A two-dimensional positive trion: a lower bound from the local energy, built term by term

Particles 1, 2 and 3 move in the xy plane with masses 2.5, 2.5 and 1 and charges 1, 1 and −1, and their centre of mass is at rest. The distances of 1 and 2 from 3 are a and b, and from each other u. Throughout, ∇² stands for Σ∇ᵢ²/mᵢ and ∇f·∇g for Σ∇ᵢf·∇ᵢg/mᵢ, summed over the moving particles. E is the ground-state energy. In units with ħ = 1, in which the Coulomb energy of unit charges at unit distance is 1,
  H = −∇²/2 + V, with V = −1/a − 1/b + 1/u.
A large variational calculation gives E ≈ −1.63789 (computed), and the continuum starts at −10/7. The task is to prove a lower bound without a basis set.

The configurations are |a − b| ≤ u ≤ a + b. The cosines of the triangle's angles at 1, 2 and 3 are c₁ = (a² + u² − b²)/(2au), c₂ = (b² + u² − a²)/(2bu) and c = (a² + b² − u²)/(2ab). The lowest state is unique and has no nodes, so it is a function of a, b and u that is symmetric in a and b. With Δ = ∇²,
  |∇a|² = 7/5, |∇b|² = 7/5, |∇u|² = 4/5, ∇a·∇b = c, ∇a·∇u = 2c₁/5, ∇b·∇u = 2c₂/5, Δa = 7/(5a), Δb = 7/(5b), Δu = 4/(5u).

The local energy of φ = exp(−S) is
  W = Hφ/φ = V + ΔS/2 − |∇S|²/2.
For any state ψ of this form, integration by parts gives ⟨ψ|H − W|ψ⟩ = ∫|∇ψ − ψ∇φ/φ|²/2 ≥ 0, so E ≥ inf W (Barta's inequality). Here S must be finite inside the region. It may have cusps, but no kink across a surface, which would add a delta function to W. W is concave in the coefficients of S, so optimizing them is a convex problem with one constraint for each configuration, and only a few constraints are active. Adding a multiple of f to S changes W at the rate Δf/2 − ∇S·∇f. It can raise the best bound by at most its coefficient times the sum of these rates, weighted by the active constraints' Lagrange multipliers. Limits are for ε → 0⁺. Where W diverges, the constraint is that its leading coefficient is not negative, and the rates are those of that coefficient. The rates use the printed coefficients. Multipliers and optimized values are only computed. The multipliers add up to 1, apart from those where W diverges, and negligible ones are left out. “Proved” means that W ≥ the bound, with its denominators cleared, was verified rigorously for all configurations by Bernstein subdivision. Proved bounds are rounded down, and the gaps and their percentages come from the bounds and E as printed.

Start with S = α(a + b) + βu, for which
  W = (7α − 10)/(10a) + (7α − 10)/(10b) + (2β + 5)/(5u) − 7α²/5 − 2β²/5 − α²c − 2αβc₁/5 − 2αβc₂/5.
With β = 0 and α = 1.43, E ≥ −5 is proved, which leaves a gap of 3.4 to the computed E.
At the optimum, the active constraints are:
  (1) a = 1/ε + 1, b = 1, u = 1/ε (particle 1 far away, in line on the same side of 3): W → −2.4α² − 0.4β² + 0.7α − 1, multiplier 1
  (2) a = 1 + ε, b = ε, u = 1 (particle 2 at 3, in line on the same side of 3): εW → 0.7α − 1, multiplier 8.8
Constraint (1) lies on a = 1/ε + b, u = 1/ε, where
  W → (7α − 10)/(10b) − 7(12α/7 + 2β/7)²/10 − 12(α − β)²/35.

Each new term comes from a scan of simple ones, with constants sized from the variational wave function. Every candidate in turn is added, with all the coefficients roughly optimized, and one is picked by how much of the gap it closes, with a penalty for a long Δf. The other candidates shown are sampled afterwards, favouring those that gain, but leaving out any that beat it or nearly tie. Pairs of the candidates shown are tried too, though some may be skipped. A pair is kept only if it looks clearly better than those tried that include the term picked and have no tiny coefficient. The search also tries dropping a term that it added earlier, or changing any constant in it. These tries are reported only when they are adopted.

Round 1. About 110 candidates are tried for a term γf, including these:
  f = a²/(3 + a) + b²/(3 + b), Δf = 28/(5(3 + a)) − 7a/(3 + a)² + 14a²/(5(3 + a)³) + 28/(5(3 + b)) − 7b/(3 + b)² + 14b²/(5(3 + b)³).
  f = b/(10 + a + u) + a/(10 + b + u).
  f = abu/(3 + a + b + u)².
  f = ab/(a + b + u), Δf = (2a⁴ − 4a³b + 7a³u + 10a²u² − 4ab³ − 10abu² + 2b⁴ + 7b³u + 10b²u² − 5u⁴)/(5abu(a + b + u)²).
With all the coefficients optimized again:
  f | rates at (1), (2) | weighted sum | best γ | bound
  a²/(3 + a) + b²/(3 + b) | −4.4, 0 | −4.4 | −1.8 | −3.1
  b/(10 + a + u) + a/(10 + b + u) | 0, 0.053 | 0.47 | no gain (meaning under about 1% of what is left to gain)
  abu/(3 + a + b + u)² | −0.68, 0.028 | −0.43 | no gain
  ab/(a + b + u) | −1.4, 0.35 | 1.7 | 0.82 | −3.7
Keep a²/(3 + a) + b²/(3 + b), so that S = α(a + b) + βu + γ(a²/(3 + a) + b²/(3 + b)).
With γ = −1.8, β = 0.8 and α = 1.6, E ≥ −3.14 is proved, which leaves a gap of 1.5.
At the optimum, the active constraints are:
  (1) a = 1.01, b = 0.16, u = 0.85 (in line on the same side of 3): multiplier 0.91
  (2) a = 1/ε + 0.2, b = 0.2, u = 1/ε + 0.4 (particle 1 far away, in line on opposite sides of 3): multiplier 0.09
Constraint (2) lies on a = 1/ε + 0.5ℓ, b = 0.5ℓ, u = 1/ε + ℓ for some ℓ, where
  W → (7α − 10)/(5ℓ) + 14γ/(5(3 + 0.5ℓ)) − 7γℓ/(4(3 + 0.5ℓ)²) + 7γℓ²/(20(3 + 0.5ℓ)³) − 7(2α/7 + 2β/7 + γ − 5γℓ/(7(3 + 0.5ℓ)) + 5γℓ²/(28(3 + 0.5ℓ)²))²/10 − 12(α + β + γℓ/(3 + 0.5ℓ) − 0.25γℓ²/(3 + 0.5ℓ)²)²/35.

Round 2. About 110 candidates are tried for a term δf, including these:
  f = b²/(a + u) + a²/(b + u).
  f = a²/(1 + a + b + u) + b²/(1 + a + b + u).
  f = u²/(1 + a + b), Δf = 16/(5(1 + a + b)) − 7u²/(5a(1 + a + b)²) − 7u²/(5b(1 + a + b)²) − 8u(c₁ + c₂)/(5(1 + a + b)²) + 4u²(7 + 5c)/(5(1 + a + b)³).
  f = (b − u)/(3 + a) + (a − u)/(3 + b), Δf = 7/(5b(3 + a)) − 4/(5u(3 + a)) − 7(b − u)/(5a(3 + a)²) + 2(2c₁ − 5c)/(5(3 + a)²) + 14(b − u)/(5(3 + a)³) + 7/(5a(3 + b)) − 4/(5u(3 + b)) − 7(a − u)/(5b(3 + b)²) + 2(2c₂ − 5c)/(5(3 + b)²) + 14(a − u)/(5(3 + b)³).
With all the coefficients optimized again:
  f | rates at (1), (2) | weighted sum | best δ | bound
  b²/(a + u) + a²/(b + u) | −5.3, 2.8 | −4.6 | −0.21 | −2.42
  a²/(1 + a + b + u) + b²/(1 + a + b + u) | −0.78, 1.0 | −0.62 | −1.3 | −2.42
  u²/(1 + a + b) | 0.81, −4.6 | 0.32 | 0.12 | −3.04
  (b − u)/(3 + a) + (a − u)/(3 + b) | −0.57, 0.92 | −0.44 | −2.2 | −2.34
Keep (b − u)/(3 + a) + (a − u)/(3 + b), so that S = α(a + b) + βu + γ(a²/(3 + a) + b²/(3 + b)) + δ((b − u)/(3 + a) + (a − u)/(3 + b)).
With δ = −2.2, γ = −1.5, β = −0.8 and α = 2.17, E ≥ −2.36 is proved, which leaves a gap of 0.72.
At the optimum, the active constraints are:
  (1) a = 0.92, b = 0.26, u = 0.86 (69° apart as seen from 3): multiplier 0.9
  (2) a = 1/ε + 0.7, b = 0.7, u = 1/ε (particle 1 far away, in line on the same side of 3): multiplier 0.1
  (3) a = ε + ε², b = ε², u = ε (both at 3, in line on the same side of 3): ε²W → 0.7α + 7δ/30 − 1, multiplier 1.2

Round 3. About 110 candidates are tried for a term ηf, including these:
  f = abu/(1 + a + b + u)².
  f = au/(1 + a + u) + bu/(1 + b + u).
  f = ln(0.3 + a) + ln(0.3 + b), Δf = 7/(5a(0.3 + a)) − 7/(5(0.3 + a)²) + 7/(5b(0.3 + b)) − 7/(5(0.3 + b)²).
  f = (a − u)/(1 + a + u) + (b − u)/(1 + b + u).
  f = a²/(0.3 + a) + b²/(0.3 + b), Δf = 28/(5(0.3 + a)) − 7a/(0.3 + a)² + 14a²/(5(0.3 + a)³) + 28/(5(0.3 + b)) − 7b/(0.3 + b)² + 14b²/(5(0.3 + b)³).
  f = ab/(a + b + u).
With all the coefficients optimized again:
  f | rates at (1), (2), (3) | weighted sum | best η | bound
  abu/(1 + a + b + u)² | −0.051, −0.41, 0 | −0.087 | −1.1 | −2.26
  au/(1 + a + u) + bu/(1 + b + u) | −0.45, −1.9, 0 | −0.60 | −0.22 | −2.24
  ln(0.3 + a) + ln(0.3 + b) | −2.69, −2.33, 2.33 | 0.14 | no gain
  (a − u)/(1 + a + u) + (b − u)/(1 + b + u) | −0.31, 0, 0.7 | 0.56 | 0.62 | −2.15
  a²/(0.3 + a) + b²/(0.3 + b) | 0.17, −3.2, 0 | −0.17 | no gain
  ab/(a + b + u) | −0.074, −0.82, 0.35 | 0.27 | 0.66 | −2.21
Keep (a − u)/(1 + a + u) + (b − u)/(1 + b + u), so that S = α(a + b) + βu + γ(a²/(3 + a) + b²/(3 + b)) + δ((b − u)/(3 + a) + (a − u)/(3 + b)) + η((a − u)/(1 + a + u) + (b − u)/(1 + b + u)).
With η = 0.6, δ = −2.3, γ = −0.8, β = −0.6 and α = 1.7, E ≥ −2.16 is proved, which leaves a gap of 0.52.
At the optimum, the active constraints are:
  (1) a = 1, b = 0.22, u = 0.86 (45° apart as seen from 3): multiplier 0.62
  (2) a = 2.325, b = 0.175, u = 2.5 (in line on opposite sides of 3): multiplier 0.27
  (3) a = 1/ε + 4, b = 4, u = 1/ε (particle 1 far away, in line on the same side of 3): multiplier 0.11

Round 4. About 100 candidates are tried for a term ζf, including these:
  f = ab/(3 + a + b + u).
  f = 1/(3 + a + u) + 1/(3 + b + u), Δf = −7/(5a(3 + a + u)²) − 4/(5u(3 + a + u)²) + 2(11 + 4c₁)/(5(3 + a + u)³) − 7/(5b(3 + b + u)²) − 4/(5u(3 + b + u)²) + 2(11 + 4c₂)/(5(3 + b + u)³).
  f = ln(1 + (a − u)²) + ln(1 + (b − u)²).
  f = ln(2 + (a − b)²), Δf = 14(a − b)/(5a(2 + (a − b)²)) − 14(a − b)/(5b(2 + (a − b)²)) + 4(7 − 5c)/(5(2 + (a − b)²)) + 8(5c − 7)(a − b)²/(5(2 + (a − b)²)²).
  f = ln(1 + a + b), Δf = 7/(5a(1 + a + b)) + 7/(5b(1 + a + b)) − 2(7 + 5c)/(5(1 + a + b)²).
  f = ln(3 + (a − u)²) + ln(3 + (b − u)²).
With all the coefficients optimized again:
  f | rates at (1), (2), (3) | weighted sum | best ζ | bound
  ab/(3 + a + b + u) | 0.14, 0.50, −1.1 | 0.10 | 2.0 | −2.01
  1/(3 + a + u) + 1/(3 + b + u) | 0.041, −0.023, 0 | 0.019 | 1.2 | −2.14
  ln(1 + (a − u)²) + ln(1 + (b − u)²) | 1.24, −1.76, −1.21 | 0.16 | no gain
  ln(2 + (a − b)²) | −1.0, −1.0, 0 | −0.89 | −0.18 | −2.06
  ln(1 + a + b) | −0.75, 0.90, 0 | −0.22 | −0.57 | −2.08
  ln(3 + (a − u)²) + ln(3 + (b − u)²) | 0.73, −1.5, −1.1 | −0.073 | no gain
Keep ab/(3 + a + b + u), so that S = α(a + b) + βu + γ(a²/(3 + a) + b²/(3 + b)) + δ((b − u)/(3 + a) + (a − u)/(3 + b)) + η((a − u)/(1 + a + u) + (b − u)/(1 + b + u)) + ζab/(3 + a + b + u).
With ζ = 2, η = 1.1, δ = −0.7, γ = −0.15, β = 0.5 and α = 0.565, E ≥ −2.02 is proved, which leaves a gap of 0.38.
At the optimum, the active constraints are:
  (1) a = 0.98, b = 0.23, u = 0.75 (in line on the same side of 3): multiplier 0.51
  (2) a = 4.585, b = 0.265, u = 4.85 (in line on opposite sides of 3): multiplier 0.39
  (3) a = 2/ε, b = 1/ε, u = 1/ε (both far away, in line on the same side of 3): W → −2.4α² − 4.8αγ − 1.2αζ − 0.4β² + 0.2βζ − 2.4γ² − 1.2γζ − 0.175ζ², multiplier 0.1
  (4) a = ε + ε², b = ε², u = ε (both at 3, in line on the same side of 3): ε²W → 0.7α + 7δ/30 + 0.7η − 1, multiplier 0.79

Round 5. The term a²/(3 + a) + b²/(3 + b) now adds little, as the others alone can reach −2.02.
Drop it, so that S = α(a + b) + βu + δ((b − u)/(3 + a) + (a − u)/(3 + b)) + η((a − u)/(1 + a + u) + (b − u)/(1 + b + u)) + ζab/(3 + a + b + u).
With ζ = 2.2, η = 1.2, δ = −0.4, β = 0.72 and α = 0.362, E ≥ −2.03 is proved, which leaves a gap of 0.39.
At the optimum, the active constraints are:
  (1) a = 0.78, b = 0.19, u = 0.59 (in line on the same side of 3): multiplier 0.48
  (2) a = 11.365, b = 0.265, u = 11.63 (in line on opposite sides of 3): multiplier 0.36
  (3) a = 1.045/ε, b = 1.045/ε, u = 0.09/ε (both far away, 5° apart as seen from 3): multiplier 0.16
  (4) a = ε + ε², b = ε², u = ε (both at 3, in line on the same side of 3): ε²W → 0.7α + 7δ/30 + 0.7η − 1, multiplier 0.83

Round 6. About 100 candidates are tried for a term γf, including these:
  f = au/(1 + a + b + u) + bu/(1 + a + b + u).
  f = au/(a + u) + bu/(b + u).
  f = ln(5 + a² + b² + u²), Δf = 12(30 + 2a² + 2b² + 5u²)/(5(5 + a² + b² + u²)²).
  f = (b − u)/(1 + a) + (a − u)/(1 + b), Δf = 7/(5b(1 + a)) − 4/(5u(1 + a)) − 7(b − u)/(5a(1 + a)²) + 2(2c₁ − 5c)/(5(1 + a)²) + 14(b − u)/(5(1 + a)³) + 7/(5a(1 + b)) − 4/(5u(1 + b)) − 7(a − u)/(5b(1 + b)²) + 2(2c₂ − 5c)/(5(1 + b)²) + 14(a − u)/(5(1 + b)³).
  f = (a − u)²/(1 + a + u)³ + (b − u)²/(1 + b + u)³.
  f = abu/(1 + a + b + u)³.
  f = (a − u)/(3 + a + u) + (b − u)/(3 + b + u).
With all the coefficients optimized again:
  f | rates at (1), (2), (3), (4) | weighted sum | best γ | bound
  au/(1 + a + b + u) + bu/(1 + a + b + u) | −0.16, 0.020, −0.19, 0 | −0.1 | −0.40 | −2.00
  au/(a + u) + bu/(b + u) | −0.92, 0.32, −0.37, 0.7 | 0.20 | no gain
  ln(5 + a² + b² + u²) | 0.35, −0.041, 0, 0 | 0.15 | 0.18 | −2.00
  (b − u)/(1 + a) + (a − u)/(1 + b) | −3.77, 2.65, 0, 0.7 | −0.27 | −0.085 | −2.01
  (a − u)²/(1 + a + u)³ + (b − u)²/(1 + b + u)³ | 0.71, −0.0013, 0, 0 | 0.34 | 0.47 | −1.90
  abu/(1 + a + b + u)³ | −0.027, 0.0039, 0, 0 | −0.012 | −2.1 | −2.01
  (a − u)/(3 + a + u) + (b − u)/(3 + b + u) | −0.68, 0.16, 0, 0.23 | −0.078 | −0.64 | −1.99
Keep (a − u)²/(1 + a + u)³ + (b − u)²/(1 + b + u)³, so that S = α(a + b) + βu + δ((b − u)/(3 + a) + (a − u)/(3 + b)) + η((a − u)/(1 + a + u) + (b − u)/(1 + b + u)) + ζab/(3 + a + b + u) + γ((a − u)²/(1 + a + u)³ + (b − u)²/(1 + b + u)³).
With γ = 0.5, ζ = 2.3, η = 1.3, δ = −0.36, β = 0.62 and α = 0.312, E ≥ −1.91 is proved, which leaves a gap of 0.27.

In all, S = 0.312(a + b) + 0.62u − 0.36((b − u)/(3 + a) + (a − u)/(3 + b)) + 1.3((a − u)/(1 + a + u) + (b − u)/(1 + b + u)) + 2.3ab/(3 + a + b + u) + 0.5((a − u)²/(1 + a + u)³ + (b − u)²/(1 + b + u)³)
gives E ≥ −1.91. The gap is 8.1% of the first one, and 130% of the binding energy. Optimized, all the terms give −1.90, and leaving out one that was added earlier would give:
  without (b − u)/(3 + a) + (a − u)/(3 + b): −1.97
  without (a − u)/(1 + a + u) + (b − u)/(1 + b + u): −4.9
  without ab/(3 + a + b + u): −4.9